Moment hierarchy for the spin-1/2 Heisenberg model on the rhombus-decorated body-centred cubic lattice

Spins 1/2 sit on the infinite body-centred cubic lattice with every bond replaced by two paths of two bonds. Its 3D cell has nine sites (A, B1 to B8), and B1(0,0,−1) is B1 shifted by (0,0,−1) cells. Each cell's 16 bonds are equivalent, with J = 1: A–B1, A–B1(0,0,−1), A–B2, A–B2(0,0,−1), A–B3, A–B3(1,0,0), A–B4, A–B4(−1,−1,−1), A–B5, A–B5(0,−1,0), A–B6, A–B6(0,−1,0), A–B7, A–B7(1,0,0), A–B8, A–B8(1,1,1).
H = Σ J Sᵢ·Sⱼ counts each bond once, with ħ = 1. Bound the ground-state energy per site, e.

Bounds and proved ranges are rounded outwards (lower ends down, upper ends up), and a tiny safety margin can shift even round values. Gaps and percentages come from the printed numbers.

Let c be the mean of ⟨S·S⟩ over the bonds. Then e = (16/9)c. Squares give a first bound. Their four-spin terms cancel by S×S = iS, and an unbonded pair is given its extreme S·S.
Let S be A's spin, and L the sum over B1, B1(0,0,−1), B2, B2(0,0,−1), B3, B3(1,0,0), B4, B4(−1,−1,−1), B5, B5(0,−1,0), B6, B6(0,−1,0), B7, B7(1,0,0), B8, B8(1,1,1). For U = −9S − 0.5 L + iS×L and V = 4.5 + S·L,
  0 ≤ U†·U + V² = 81 + 34S·L + L².
On average S·L = 16c and L² ≤ 72, so 544c ≥ −153.
Multiplying by 0.003268 gives e ≥ −0.50001 + R, with the remainder R = −0.00002 c (rounded away from zero). Since c ≤ 1/4, R ≥ −0.00001. So e ≥ −0.5001.

Any state bounds e from above. These repeat a unit along the given cell vectors, perhaps with commuting or disjoint gates on top, so that interval arithmetic can evaluate them on the infinite lattice.
optimized unit | repeated by | e ≤
nine unentangled spins | (1,0,0) (0,1,0) (0,0,1) | −0.4444
nine spins with 16 commuting gates exp(−iθSᶻSᶻ), one a bond, in local axes | (1,0,0) (0,1,0) (0,0,1) | −0.4965
one 14-site and one 13-site cluster | (1,1,3) (1,0,0) (0,1,0) | −0.4736
one 14-site and one 13-site cluster joined by three 4-site gates | (1,1,3) (1,0,0) (0,1,0) | −0.4833

The matrix ⟨P†Q⟩ over any list of operators is positive semidefinite in every state. A ground state averaged over symmetries keeps its energy, so entries can be equated under translations and 96 point operations, and many vanish or coincide by spin symmetries and time reversal. Optimizing over the remaining entries, or moments, is a semidefinite program, whose dual certificate is verified in interval arithmetic. Lists are centred on A and B1, with 1 included, and reach is the sum of an operator's sites' distances from the centre, in bonds. For example, with A, B1, B2 as sites 0 to 2, the matrix's real part, summed over components, includes
P \ Q | S₀ | S₁ | S₂ | iS₀×S₁ | iS₀×S₂
S₀ | 3/4 | c | c | −c | −c
S₁ | c | 3/4 | ⟨S₁·S₂⟩ | c | 0
S₂ | c | ⟨S₁·S₂⟩ | 3/4 | 0 | c
iS₀×S₁ | −c | c | 0 | 3/8 − (1/2)c | (1/2)⟨S₁·S₂⟩
iS₀×S₂ | −c | 0 | c | (1/2)⟨S₁·S₂⟩ | 3/8 − (1/2)c

rung | operators added (how many at each centre) | moments | e ≥ | relative gap to −0.4965 | seconds
1 | Sᵢ to reach 1 (17+3) | 9 | −1.3334 | 169% | <0.1
2 | Sᵢ to reach 2 (25+32) | 33 | −1.3334 | 169% | <0.1
3 | Sᵢ·Sⱼ on bonds to reach 5 (144+60) | 144 | −0.7981 | 61% | 0.2
4 | Sᵢ×Sⱼ on bonds to reach 3 (32+32) | 205 | −0.5763 | 16% | 0.2
5 | rank-2 SᵢSⱼ on bonds to reach 5 (144+60) | 365 | −0.5763 | 16% | 0.5
6 | products of spins two steps apart to reach 2 (384+90) | 1376 | −0.4981 | 0.32% | 4
7 | Sᵢ to reach 4 (163+218); Sᵢ·Sⱼ on bonds to reach 7 (256+256); Sᵢ×Sⱼ on bonds to reach 5 (144+60); rank-2 SᵢSⱼ on bonds to reach 7 (256+256) | 2912 | −0.4980 | 0.30% | 30
Rank 2 is the symmetric traceless part of the tensor product, and pairs two steps apart get all three products. The levels of a 16-arm star require 16c ≥ −4.5, but rungs 1, 2, 3, 4 and 5 have −12.001, −12.001, −7.183, −5.187 and −5.187. Rung 6 has −4.483.

Starting from rung 6's −0.4981, each group of operators is either dropped or extended by one shell, and the extensions' gains were used to choose rung 7:
operators | e ≥ if dropped | next reach (how many) | moments | e ≥ if extended
Sᵢ | −0.5001 | 3 (137+46) | 1423 | −0.4981
Sᵢ·Sⱼ on bonds | −0.4981 | 7 (256+256) | 1853 | −0.4981
Sᵢ×Sⱼ on bonds | −0.5001 | 5 (144+60) | 1376 | −0.4981
rank-2 SᵢSⱼ on bonds | −0.4981 | 7 (256+256) | 2793 | −0.4981
products of spins two steps apart | −0.5763 | not run | – | –
Dropping products of spins two steps apart costs most, 0.0782 or 4888% of that rung's gap. Adding Sᵢ·Sⱼ on bonds gained 0.5353 at first, but none of that is lost by dropping them now.

Rung 7 raises the −0.5001 worked out above to −0.4980, with a separate certificate that isn't printed. So −0.4980 ≤ e ≤ −0.4965. Quantum Monte Carlo on 576 sites at temperature 1/40 gives an uncertified −0.4972 ± 0.0001. Minimizing and maximizing a mean under rung 6 and e ≤ −0.4965 bounds it too.
symmetry-averaged mean | rung 7, uncertified | proved range
S·S on A–A(1,0,0) (2 steps) | 0.206 | 0.185 to 0.231
S·S on A–B1(1,0,0) (3 steps) | −0.222 | −0.246 to −0.199
S·S on A–B1(−1,0,0) (3 steps) | −0.222 | −0.247 to −0.200
S·S on A–A(1,1,0) (4 steps) | 0.201 | ≥ −0.055 (valid, but the solve stopped short)
S·S on A–A(1,−1,0) (4 steps) | 0.201 | ≥ 0.080

At other values of the spin S, rung 6 and a state with commuting gates, its repeating unit and angles chosen afresh for each row, give these bounds, beside the rung's uncertified means, all divided by S²:
S | e/S² ≥ | e/S² ≤ | relative gap | c | S·S on A–A(1,0,0)
1 | −1.8845 | −1.8792 | 0.28% | −1.06 | 0.91
3/2 | −1.8487 | −1.8448 | 0.21% | −1.04 | 0.94
2 | −1.8309 | −1.8278 | 0.17% | −1.03 | 0.95
5/2 | −1.8202 | −1.8177 | 0.14% | −1.02 | 0.96
3 | −1.8131 | −1.8110 | 0.12% | −1.02 | 0.97